Free energy of a mixed-spin Heisenberg cluster of six sites

Quantum spins a, b, c, e, f of size 1 and d of size 5/2 have H = ΣJ S·S′ = −(a·e + a·f + b·c) + b·d + c·d + d·e. With ħ and Boltzmann's constant 1, bound F = −T ln Z at T = 2.

Bounds are rounded outwards (lower ones down, upper ones up), and the gaps between them come from the printed numbers.

There are 3⁵ × 6 = 1458 states. With X = S(S + 1) = 2 and 35/4, the means mₙ of Hⁿ over them are m₁ = 0, m₂ = ΣJ²XX′/3 = (3×2² + 3×2×(35/4))/3 = 43/2 and, with one triangle, bcd, m₃ = (2/3)ΣΠ(JX) − ΣJ³XX′/6 = (2/3)(−35) − (81/2)/6 = −361/12. Exact integer traces give the next ones as 28439/24, −1950205/432, 27754717/288, −1056067229/1728.

Adding angular momenta, −a·(e + f) ≥ −2, −b·c ≥ −1 and d·(b + c + e) ≥ −10, so H ≥ −13. Likewise −a·(e + f) ≤ 3, −b·c ≤ 2 and d·(b + c + e) ≤ 15/2, so H ≤ 25/2.

Z/1458 is the mean over the spectrum of φ(x) = exp(−(1/2)x), whose derivatives alternate in sign. A Gauss, Radau or Lobatto rule replaces the spectrum by a few weighted nodes with the same first K moments. It fixes none, one or both of those two ends as nodes, and the others are the roots of an orthogonal polynomial. By Hermite's remainder it overestimates Z if it has a node at −13, and otherwise underestimates it.
K = 2: Radau gives (43/381) φ(−13) + (338/381) φ(43/26) ≈ 75.07 + 0.39, so F ≥ −23.217.
   Radau gives (625/711) φ(−43/25) + (86/711) φ(25/2) ≈ 2.07732 + 0.00023, so F ≤ −16.032.
K = 3: Lobatto gives 0.06930 φ(−13) + 0.8682 φ(58/423) + 0.06254 φ(25/2) ≈ 46.09 + 0.81 + 0.0001, so F ≥ −22.266.
   Gauss, from the roots of 258x² + 361x − 5547, gives 0.4254 φ(−5.389) + 0.5746 φ(3.990) ≈ 6.295 + 0.078, so F ≤ −18.273.
K = 4: Radau, from the roots of 100086x² − 178485x − 1625053, gives 0.029915 φ(−13) + 0.5427 φ(−3.235) + 0.4274 φ(5.019) ≈ 19.90 + 2.74 + 0.03, so F ≥ −20.812.
   Radau, from the roots of 117834x² + 471153x − 2006635, gives 0.307546 φ(−6.58466) + 0.6688 φ(2.586) + 0.02363 φ(25/2) ≈ 8.2747 + 0.1835 + 5×10⁻⁵, so F ≤ −18.839.
K = 5: Lobatto, from the roots of x² + 0.55372x − 16.557, gives 0.021591 φ(−13) + 0.43473 φ(−4.3553) + 0.53135 φ(3.802) + 0.012325 φ(25/2) ≈ 14.361 + 3.837 + 0.079 + 2×10⁻⁵, so F ≥ −20.381.
   Gauss, from the roots of x³ + 3.2464x² − 50.572x − 39.714, gives 0.1465 φ(−8.594) + 0.57574 φ(−0.7571) + 0.27771 φ(6.104) ≈ 10.765 + 0.841 + 0.013, so F ≤ −19.474.
K = 6: Radau, from the roots of x³ − 0.99057x² − 43.016x + 29.080, gives 0.012556 φ(−13) + 0.24277 φ(−6.4179) + 0.5434 φ(0.6727) + 0.2013 φ(6.736) ≈ 8.352 + 6.009 + 0.388 + 0.007, so F ≥ −19.953.
   Radau, from the roots of x³ + 6.121x² − 39.08x − 88.67, gives 0.10684 φ(−9.298) + 0.51374 φ(−1.884) + 0.37391 φ(5.061) + 0.0055099 φ(25/2) ≈ 11.16 + 1.32 + 0.03 + 1×10⁻⁵, so F ≤ −19.622.

Twenty traces took 1 s. Gaps are relative to −T ln 1458 − F, which is 5.22 at the last row's midpoint, and some odd K are skipped.
K | F ≥ | F ≤ | gap
6 | −19.953 | −19.622 | 6.3%
7 | −19.866 | −19.747 | 2.3%
8 | −19.807 | −19.771 | 0.69%
9 | −19.7969 | −19.7869 | 0.19%
10 | −19.7917 | −19.7891 | 0.050%
12 | −19.79065 | −19.79052 | 0.0025%
14 | −19.7906015 | −19.7905970 | 8.6×10⁻⁵%
For the lower bound at K = 6, the bond-by-bond floor −27/2 gives −19.994, and the floor −12.70 from a certified diagonalization gives −19.930.

The susceptibility has χT = tr M²e^(−H/T)/Z, with M = ΣSᶻ. The same rules bound that trace, on the spectrum weighted by M², and it is divided by the opposite bound on Z. The mean of M² over all states is ΣX/3 = 25/4, that of M²H is (2/9)ΣJXX′ = 9, and higher powers of H give 27733/216, 36121/144, 16058545/2592, 70417303/15552. With K = 12:
T | F ≥ | F ≤ | χT ≥ | χT ≤
8 | −59.681 | −59.680 | 5.128 | 5.129
4 | −31.962 | −31.961 | 4.198 | 4.199
2 | −19.791 | −19.790 | 3.254 | 3.256
1 | −15.26 | −15.23 | 2.81 | 2.95
1/2 | −13.82 | −13.57 | 1.63 | 4.73